Model of an ion on its second red and first blue sidebands with a Kerr term: which of two sectors lies lower

A doublet (σz = ±1, σ₊ = σ₋† = |↑⟩⟨↓|) couples to an untruncated oscillator a. In units of a's quantum,
H = a†a + 0.1σz + 0.05a†²a² + 0.1(a²σ₊ + a†²σ₋) + 0.8(a†σ₊ + aσ₋).
E₁ is the lowest energy among the states that H connects to |0,↓⟩ (no quanta), and E₂ the same for |0,↑⟩. Enclose E₂ − E₁.

Bounds, which may include a small safety margin, are rounded outwards (lower ones down, upper ones up), and pivots are rounded down. Gaps come from the printed numbers.

First sector. a²σ₊ annihilates |0,↓⟩, and a†σ₊ and a†²σ₋ alternately generate |0,↓⟩, |1,↑⟩, |3,↓⟩, |4,↑⟩, |6,↓⟩, …. In this chain d(n) = ⟨n|H|n⟩ and β(n) = ⟨n−1|H|n⟩², counting sites from 0.
|3j,↓⟩: d(2j) = 3j − 0.1 + 0.05(3j)(3j−1) = 0.45j² + 2.85j − 0.1, β(2j) = 0.01(3j)(3j−1).
|3j+1,↑⟩: d(2j+1) = (3j+1) + 0.1 + 0.05(3j+1)(3j) = 0.45j² + 3.15j + 1.1, β(2j+1) = 0.64(3j+1).
Thus d = −0.1, 1.1, 3.2, 4.7, 7.4, 9.2, 12.5, 14.6, … and β = 0, 0.64, 0.06, 2.56, 0.3, 4.48, 0.72, 6.4, ….

Second sector. aσ₋ annihilates |0,↑⟩, and a†²σ₋ and a†σ₊ alternately generate |0,↑⟩, |2,↓⟩, |3,↑⟩, |5,↓⟩, |6,↑⟩, ….
|3j,↑⟩: d(2j) = 3j + 0.1 + 0.05(3j)(3j−1) = 0.45j² + 2.85j + 0.1, β(2j) = 0.64(3j).
|3j+2,↓⟩: d(2j+1) = (3j+2) − 0.1 + 0.05(3j+2)(3j+1) = 0.45j² + 3.45j + 2, β(2j+1) = 0.01(3j+2)(3j+1).
Thus d = 0.1, 2, 3.4, 5.9, 7.6, 10.7, 12.7, 16.4, … and β = 0, 0.02, 1.92, 0.2, 3.84, 0.56, 5.76, 1.1, ….

In the first sector, ψ = (20, −10, 1) has Σψ² = 501 and Σdψ² = −40 + 110 + 3.2 = 73.2, and the links subtract 2(200√0.64 + 10√0.06) ≥ 324.89, so ⟨H⟩ ≤ (73.2 − 324.89)/501 ≤ −0.502. For any weight q > 0, a link can lower the energy by at most qψ(n)² + (β/q)ψ(n−1)², by a completed square. So H ≥ diag R, with R(n) = d(n) − q(n) − β(n+1)/q(n+1) and q(0) = 0. In the second sector, q(2j) = 3j and q(2j+1) = 3j+2 give
R(2j) = 0.45j² + 2.85j + 0.1 − 3j − 0.01(3j+1) = 0.45j² − 0.18j + 0.09,
R(2j+1) = 0.45j² + 3.45j + 2 − (3j+2) − 0.64 = 0.45j² + 0.45j − 0.64.
Beyond site 3, R(n) ≥ R(4) = 1.53 ≥ x = 0.083, so there the pivots of H − x, eliminated inwards by p(n) = d(n) − x − β(n+1)/p(n+1), are at least q(n). From q(4) = 6, rounding down:
p(3): 5.817 − 3.84/6 → 5.177
p(2): 3.317 − 0.2/5.177 → 3.278
p(1): 1.917 − 1.92/3.278 → 1.331
p(0): 0.017 − 0.02/1.331 → 0.001
All are positive, so E₂ ≥ 0.083 > −0.502 ≥ E₁.

Conversely, for E₂, ψ = (20, −2, 1) has Σψ² = 405 and Σdψ² = 40 + 8 + 3.4 = 51.4, and the links subtract 2(40√0.02 + 2√1.92) ≥ 16.85, so ⟨H⟩ ≤ (51.4 − 16.85)/405 ≤ 0.086. For E₁, q(2j) = 3j and q(2j+1) = 3j+1 give
R(2j) = 0.45j² + 2.85j − 0.1 − 3j − 0.64 = 0.45j² − 0.15j − 0.74,
R(2j+1) = 0.45j² + 3.15j + 1.1 − (3j+1) − 0.01(3j+2) = 0.45j² + 0.12j + 0.08.
Beyond site 3, R(n) ≥ R(4) = 0.76 ≥ x = −0.505, and from q(4) = 6:
p(3): 5.205 − 0.3/6 → 5.155
p(2): 3.705 − 2.56/5.155 → 3.208
p(1): 1.605 − 0.06/3.208 → 1.586
p(0): 0.405 − 0.64/1.586 → 0.001
Hence 0.585 ≤ E₂ − E₁ ≤ 0.086 + 0.505 = 0.591.

With more digits, and the two gaps' sum relative to the splitting of about 0.589:
last site kept | E₁ | E₂ | both gaps/splitting | decided | time
1 | [−0.5041, −0.4999] | [0.0843, 0.0896] | 0.016 | yes | 5 ms
2 | [−0.50395, −0.50326] | [0.084948, 0.085028] | 0.0013 | yes | 5 ms
3 | [−0.5037700, −0.5037642] | [0.0849515, 0.0849601] | 2.4e-5 | yes | 6 ms
So 0.588715 ≤ E₂ − E₁ ≤ 0.588731 from the last row, against 0.2 without the coupling. The last row's upper states have ⟨a†a⟩ ≈ 0.207 and ⟨σz⟩ ≈ −0.594, against ⟨a†a⟩ ≈ 0.0284 and ⟨σz⟩ ≈ 0.978 (uncertified).

With the couplings scaled by λ:
λ | E₂ − E₁
0.25 | [0.231, 0.232]
0.5 | [0.318, 0.319]
0.75 | [0.442, 0.443]
1 | [0.588, 0.589]
1.25 | [0.742, 0.743]
1.5 | [0.884, 0.885]
2 | [0.896, 0.897]